A ferromagnet with one antiferromagnetic bond on a graph of seven sites and ten bonds

For spins ½, Dᵢⱼ = 1/4 − Sᵢ·Sⱼ projects a pair on its singlet. Up to which K is the polarized state, of energy 0, a ground state?
  (a) H = D₁₂ + D₁₃ + D₂₄ + D₂₅ + D₃₄ + D₃₆ + D₃₇ + D₅₆ + D₅₇ − K·D₄₅
  (b) H = D₁₂ + D₂₄ + 2D₂₅ + D₃₄ + D₃₆ + D₃₇ + 2D₄₅ + 2D₅₆ + 2D₅₇ − K·D₁₃
  (c) H = D₁₂ + D₁₃ + D₂₄ + 2D₃₄ + 2D₃₆ + 2D₃₇ + D₄₅ + D₅₆ + D₅₇ − K·D₂₅
  (d) H = D₁₂ + D₁₃ + D₂₄ + D₂₅ + D₃₄ + D₃₇ + D₄₅ + D₅₆ + D₅₇ − K·D₃₆

Bounds are rounded outwards (lower ones down, upper ones up).

(a) By the octopus inequality of Caputo, Liggett and Richthammer, a star of positive couplings obeys Σᵢ JᵢDₖᵢ ≥ Σ JᵢJⱼDᵢⱼ/ΣJ, summed over the pairs of its ends, just as a star of conductances equals a mesh. Remove sites 1, 6, 7, 2 and 3 in turn:
  D₁₂ + D₁₃ ≥ (1/2)D₂₃
  D₃₆ + D₅₆ ≥ (1/2)D₃₅
  D₃₇ + D₅₇ ≥ (1/2)D₃₅, making D₃₅
  (1/2)D₂₃ + D₂₄ + D₂₅ ≥ (1/5)D₃₄ + (1/5)D₃₅ + (2/5)D₄₅, making (6/5)D₃₄ and (6/5)D₃₅
  (6/5)D₃₄ + (6/5)D₃₅ ≥ (3/5)D₄₅, making D₄₅
So H ≥ (1 − K)D₄₅, whatever the number of flipped spins.

One flipped spin with amplitudes cᵢ has 2⟨ψ|Dᵢⱼ|ψ⟩ = (cᵢ − cⱼ)². Take the network's voltages, in reverse order: c₄ = 4, c₅ = 0,
  c₃ = (c₄ + c₅)/2 = 2
  c₂ = (2c₄ + 2c₅ + c₃)/5 = 2
  c₇ = (c₃ + c₅)/2 = 1
  c₆ = (c₃ + c₅)/2 = 1
  c₁ = (c₂ + c₃)/2 = 2
Then 2⟨ψ|H|ψ⟩ = 2² + 2² + 2² + 1² + 1² + 1² + 1² − 4²K = 16 − 16K. The threshold is exactly K = 1.

Subtracting the mean of c leaves this unchanged, and makes the squared norm 30 − 12²/7 = 66/7. At K = 2, then, the ground-state energy is at least 1 − 2 = −1 and at most (16 − 32)/(2·(66/7)) = −28/33 ≤ −0.8484. Numerically (uncertified) it is −0.907.

(b) Remove sites 6, 7, 2, 4 and 5 in turn:
  D₃₆ + 2D₅₆ ≥ (2/3)D₃₅
  D₃₇ + 2D₅₇ ≥ (2/3)D₃₅, making (4/3)D₃₅
  D₁₂ + D₂₄ + 2D₂₅ ≥ (1/4)D₁₄ + (1/2)D₁₅ + (1/2)D₄₅, making (5/2)D₄₅
  (1/4)D₁₄ + D₃₄ + (5/2)D₄₅ ≥ (1/15)D₁₃ + (1/6)D₁₅ + (2/3)D₃₅, making (2/3)D₁₅ and 2D₃₅
  (2/3)D₁₅ + 2D₃₅ ≥ (1/2)D₁₃, making (17/30)D₁₃
So H ≥ (17/30 − K)D₁₃.

The voltages are c₁ = 60, c₃ = 0,
  c₅ = (3c₃ + c₁)/4 = 15
  c₄ = (4c₃ + 10c₅ + c₁)/15 = 14
  c₂ = (c₁ + c₄ + 2c₅)/4 = 26
  c₇ = (c₃ + 2c₅)/3 = 10
  c₆ = (c₃ + 2c₅)/3 = 10
Then 2⟨ψ|H|ψ⟩ = 34² + 12² + 2·11² + 14² + 10² + 10² + 2·1² + 2·5² + 2·5² − 60²K = 2040 − 3600K. The threshold is exactly K = 17/30 ≈ 0.5667.

The squared norm becomes 4897 − 135²/7 = 16054/7. At K = 1, then, the ground-state energy is at least 17/30 − 1 = −13/30 ≥ −0.4334 and at most (2040 − 3600)/(2·(16054/7)) = −2730/8027 ≤ −0.3401. Numerically it is −0.355.

(c) Remove sites 1, 6, 7, 3 and 4 in turn:
  D₁₂ + D₁₃ ≥ (1/2)D₂₃
  2D₃₆ + D₅₆ ≥ (2/3)D₃₅
  2D₃₇ + D₅₇ ≥ (2/3)D₃₅, making (4/3)D₃₅
  (1/2)D₂₃ + 2D₃₄ + (4/3)D₃₅ ≥ (6/23)D₂₄ + (4/23)D₂₅ + (16/23)D₄₅, making (29/23)D₂₄ and (39/23)D₄₅
  (29/23)D₂₄ + (39/23)D₄₅ ≥ (1131/1564)D₂₅, making (61/68)D₂₅
So H ≥ (61/68 − K)D₂₅.

The voltages are c₂ = 68, c₅ = 0,
  c₄ = (29c₂ + 39c₅)/68 = 29
  c₃ = (12c₄ + 3c₂ + 8c₅)/23 = 24
  c₇ = (2c₃ + c₅)/3 = 16
  c₆ = (2c₃ + c₅)/3 = 16
  c₁ = (c₂ + c₃)/2 = 46
Then 2⟨ψ|H|ψ⟩ = 22² + 22² + 39² + 2·5² + 2·8² + 2·8² + 29² + 16² + 16² − 68²K = 4148 − 4624K. The threshold is exactly K = 61/68 ≈ 0.8971.

The squared norm becomes 8669 − 199²/7 = 21082/7. At K = 1, then, the ground-state energy is at least 61/68 − 1 = −7/68 ≥ −0.1030 and at most (4148 − 4624)/(2·(21082/7)) ≤ −0.0790. Numerically it is −0.080.

(d) Remove sites 1, 7, 2, 4 and 5 in turn:
  D₁₂ + D₁₃ ≥ (1/2)D₂₃
  D₃₇ + D₅₇ ≥ (1/2)D₃₅
  (1/2)D₂₃ + D₂₄ + D₂₅ ≥ (1/5)D₃₄ + (1/5)D₃₅ + (2/5)D₄₅, making (6/5)D₃₄, (7/10)D₃₅ and (7/5)D₄₅
  (6/5)D₃₄ + (7/5)D₄₅ ≥ (42/65)D₃₅, making (35/26)D₃₅
  (35/26)D₃₅ + D₅₆ ≥ (35/61)D₃₆
So H ≥ (35/61 − K)D₃₆.

The voltages are c₃ = 61, c₆ = 0,
  c₅ = (26c₆ + 35c₃)/61 = 35
  c₄ = (6c₃ + 7c₅)/13 = 47
  c₂ = (2c₄ + 2c₅ + c₃)/5 = 45
  c₇ = (c₃ + c₅)/2 = 48
  c₁ = (c₂ + c₃)/2 = 53
Then 2⟨ψ|H|ψ⟩ = 8² + 8² + 2² + 10² + 14² + 13² + 12² + 35² + 13² − 61²K = 2135 − 3721K. The threshold is exactly K = 35/61 ≈ 0.5738.

The squared norm becomes 14293 − 289²/7 = 16530/7. At K = 1, then, the ground-state energy is at least 35/61 − 1 = −26/61 ≥ −0.4263 and at most (2135 − 3721)/(2·(16530/7)) ≤ −0.3358. Numerically it is −0.350.